Bottom of the lowest band, from local energies, in a hexagonal lattice with space group P6₃/mmc

A particle in the infinite continuum has H = −∇² + V, where

V = C₁
C₁ = [sin x − sin y − sin(x − y)] sin z

The coordinates are the phases bᵢ·r of the cell's reciprocal basis, so ∇² = ∂x² + ∂x∂y + ∂y² + 0.25∂z², with energies in units of ħ²b₁²/2m. Reciprocal vectors G = (h, j, l) have integer entries, and |G|² = h² + hj + j² + 0.25l². Bound the least energy E₀, which is measured from V's mean.

Bounds are rounded outwards (lower ones down, upper ones up). Percentages come from the printed numbers.

Term by term V ≥ −(1×3) = −3, and subdividing the cell proves V ≥ v = −2.6. To improve on E₀ ≥ −2.6, write H = (∇ + ∇S)†·(∇ + ∇S) + ε, with S real and periodic. Here ε = V + ∇²S − |∇S|² is the local energy of exp(−S). The first term is nonnegative and annihilates exp(−S), so min ε ≤ E₀ ≤ max ε (Barta).

Build S from C₁. Each symmetrized wave C below has −∇²C = tC, so its coefficient in ∇Cᵢ·∇Cⱼ is that in CᵢCⱼ times (tᵢ + tⱼ − t)/2.

wave | t | size at most
C₁ | 1.25 | 3
C₂ = cos x + cos y + cos(x − y) | 1 | 3
C₃ = cos 2z | 1 | 1
C₄ = [cos x + cos y + cos(x − y)] cos 2z | 2 | 3
C₅ = cos(2x − y) + cos(x − 2y) + cos(x + y) | 3 | 3
C₆ = cos 2x + cos 2y + cos(2x − 2y) | 4 | 3
C₇ = [cos(2x − y) + cos(x − 2y) + cos(x + y)] cos 2z | 4 | 3
C₈ = [cos 2x + cos 2y + cos(2x − 2y)] cos 2z | 5 | 3

C₁² = 3/4 − (1/2) C₂ − (3/4) C₃ + (1/2) C₄ + (1/2) C₅ − (1/4) C₆ − (1/2) C₇ + (1/4) C₈, so |∇C₁|² = 15/16 − (3/8) C₂ − (9/16) C₃ + (1/8) C₄ − (1/8) C₅ + (3/16) C₆ + (3/8) C₇ − (5/16) C₈

For S = s₁C₁, ε has mean −0.9375 s₁², and its terms include C₁ times 1 − 1.25 s₁.

The coefficient 0.8 would make ∇²S cancel V. Tuned for a term-by-term estimate, S = 0.31 C₁ gives
ε = −0.09009375 + 0.6125 C₁ + 0.0360375 C₂ + 0.05405625 C₃ − 0.0120125 C₄ + 0.0120125 C₅ − 0.01801875 C₆ − 0.0360375 C₇ + 0.03003125 C₈.
The waves add up to at most 2.3241 in size, so E₀ ≥ −2.415.

Tuned for the true minimum, S = 0.46 C₁ gives
ε = −0.198375 + 0.425 C₁ + 0.07935 C₂ + 0.119025 C₃ − 0.02645 C₄ + 0.02645 C₅ − 0.039675 C₆ − 0.07935 C₇ + 0.066125 C₈.
Subdivision proves −1.193 ≤ ε ≤ 1.11 everywhere.

Since min ε is concave in S, it can be maximized numerically, and then proved by subdivision. The listed waves join S in order of their terms' sizes in the last ε above. The shortfall is measured from the upper end of −0.7130 ≤ E₀ ≤ −0.7129, which Ritz's method and a Schur complement give in 833 fully symmetric functions (the ground state is positive, so it has that symmetry).

waves in S | rounded coefficient of C₁ | E₀ ≥ | relative shortfall | time
C₁ | 0.46 | −1.193 | 67% | 47 ms
+ C₂, C₇ | 0.54 | −1.007 | 41% | 0.5 s
+ C₃, C₆, C₈ | 0.60 | −0.856 | 20% | 2.8 s
+ C₄, C₅ | 0.60 | −0.829 | 16% | 0.5 s
+ 8 more from the previous row's ε | 0.69 | −0.759 | 6.5% | 0.7 s
+ 16 more from the previous row's ε | 0.73 | −0.732 | 2.7% | 1.5 s

Second-order perturbation theory gives −1²×(3/4)/1.25 ≈ −0.6000, which is provably too high, by about 16% of |E₀|.

Scale V by λ, and compare the first row's bound and relative shortfall with those of the Schur complement on the 4 functions of least t, which lowers λV among the rest to a floor proved afresh for each λ. Barta's bounds use the unrounded coefficients.

λ | E₀ at most | floor of λV | rounded coefficient in S | Barta | Schur
0.25 | −0.03871 | −0.65 | 0.17 | −0.1351 (249%) | −0.03894 (0.59%)
1 | −0.7129 | −2.6 | 0.46 | −1.193 (67%) | −1.034 (45%)
4 | −6.27 | −10.4 | 1.0 | −7.10 (13%) | −9.78 (56%)
16 | −33.0 | −41.6 | 2.2 | −34.4 (4.2%) | −46.5 (41%)

Barta's bound is the higher only at λ = 4 and 16.